Quantum Max Cut on a graph with 9 vertices and 18 edges

On 9 qubits, hᵢⱼ = (1 − SWAPᵢⱼ)/2 projects on a singlet. Bound the top eigenvalue λ of Σ hᵢⱼ over the 18 edges 1–2, 1–3, 1–7, 2–3, 2–5, 3–4, 3–9, 4–5, 4–6, 4–8, 4–9, 5–6, 5–8, 6–7, 6–9, 7–8, 7–9, 8–9.

Bounds are rounded outwards (lower ones down, upper ones up). Percentages come from the printed bounds, and the share of λ that the matching achieves is rounded down.

Any state's score bounds λ from below. A maximum cut, {1,2,6,8,9} | {3,4,5,7}, misses 1–2, 3–4, 4–5, 6–9, 8–9, and scores 13/2 as a product state. Singlets on the matching 1–7, 3–9, 4–8, 5–6 leave 1/4 on the other edges, and score 4 + 14/4 = 7.5.

From above, a star of d edges has Σh ≤ (d+1)/2, so the positive parts of 2⟨h⟩ − 1 form a fractional matching. Its dual, yᵢ + yⱼ ≥ 1 with y = 1/2 on every vertex, gives λ ≤ (18 + 4.5)/2 = 11.25.

Squares of Hermitian operators are nonnegative, and expand by h² = h and {hᵢⱼ, hᵢₖ} = (hᵢⱼ + hᵢₖ − hⱼₖ)/2. Images are under the 4 symmetries generated by (6 8) and (1 2)(4 9)(5 7).
  (7 − 4h₃₄ − h₄₅ − 3(h₄₆ + h₄₈) − 2h₄₉)² = 49 − 22h₃₄ − 7h₄₅ − 18(h₄₆ + h₄₈) − 13h₄₉ − 2h₃₅ − 6(h₃₆ + h₃₈) − 4h₃₉ − 1.5(h₅₆ + h₅₈) − h₅₉ − 4.5h₆₈ − 3(h₆₉ + h₈₉), weight 6, 2 images
  (5 − 3h₁₇ − 2(h₆₇ + h₇₈ + h₇₉))² = 25 − 12h₁₇ − 9(h₆₇ + h₇₈ + h₇₉) − 3(h₁₆ + h₁₈ + h₁₉) − 2(h₆₈ + h₆₉ + h₈₉), weight 3, 2 images
  (6 − 3(h₁₇ + h₆₇ + h₇₈) − 2h₇₉)² = 36 − 15(h₁₇ + h₆₇ + h₇₈) − 11h₇₉ − 4.5(h₁₆ + h₁₈ + h₆₈) − 3(h₁₉ + h₆₉ + h₈₉), weight 8, 2 images
  (3 − 2(h₁₂ + h₁₃ + h₂₃))² = 9 − 6(h₁₂ + h₁₃ + h₂₃), weight 26
The weighted sum is ≥ 0, with constant 2×6×49 + 2×3×25 + 2×8×36 + 26×9 = 1548. Dropping non-edges, each coefficient of −h should reach 156:
  1–2: 26×6 = 156
  1–3, 2–3: 26×6 = 156
  1–7, 2–5: 3×12 + 8×15 = 156
  3–4, 3–9: 6×22 + 6×4 = 156
  4–5, 7–9: 6×7 + 3×9 + 8×11 = 157
  4–6, 4–8, 6–9, 8–9: 6×18 + 6×3 + 3×2 + 8×3 = 156
  4–9: 2×6×13 = 156
  5–6, 5–8, 6–7, 7–8: 6×1.5 + 3×9 + 8×15 = 156
So λ ≤ 1548/156 < 9.9231.

Diagonalization certifies 8.79101 ≤ λ ≤ 8.79102. Measured from the lower end, the stars are 28% off and these squares 13%. At level k of a hierarchy, a semidefinite program finds the best sum of squares of degree-k polynomials in Paulis or swaps:
  Pauli level 1 (17 moments): λ ≤ 11.7112, 33% off
  swap level 1 (152 moments): λ ≤ 9.2197, 4.9% off
  Pauli level 2 (152 moments, 0.1 s): λ ≤ 9.0286, 2.7% off
  swap level 1 plus products of two edges (503 moments, 0.9 s): λ ≤ 8.79102, <0.001% off

Uncertified ⟨h⟩ at swap level 1 (in brackets, the top eigenstate), for one edge of each symmetry class: 0.52 (0.40) on 1–2, 0.45 (0.38) on 1–3, 0.73 (0.80) on 1–7, 0.60 (0.63) on 3–4, 0.31 (0.41) on 4–5, 0.55 (0.55) on 4–6, 0.21 (0.13) on 4–9, 0.52 (0.41) on 5–6. The relaxation puts 12.286 on the 36 pairs within {1…9}, where a total spin ≥ 1/2 allows (9 − 1)(9 + 3)/8 = 12. That constraint alone gives 9.0839, closing 32% of the gap.

Total spin 9/2 scores 0. For each lower total spin S, the top eigenvalue, and its bound from swap level 1 with ⟨hS²⟩ = S(S+1)⟨h⟩ imposed:
  S = 7/2, irrep [8,1], dimension 9 − 1 = 8: x/2 ≈ 3.301, where x³ − 12x² + 42x − 42 = 0; bound 3.388
  S = 5/2, irrep [7,2], dimension 36 − 9 = 27: 5.933; bound 6.101
  S = 3/2, irrep [6,3], dimension 84 − 36 = 48: 7.746; bound 7.989
  S = 1/2, irrep [5,4], dimension 126 − 84 = 42: 8.791; bound 9.081
Only S = 1/2 has a bound reaching λ.

By the printed squares alone, the matching achieves 7.5/9.9231 ≥ 75.5% of λ.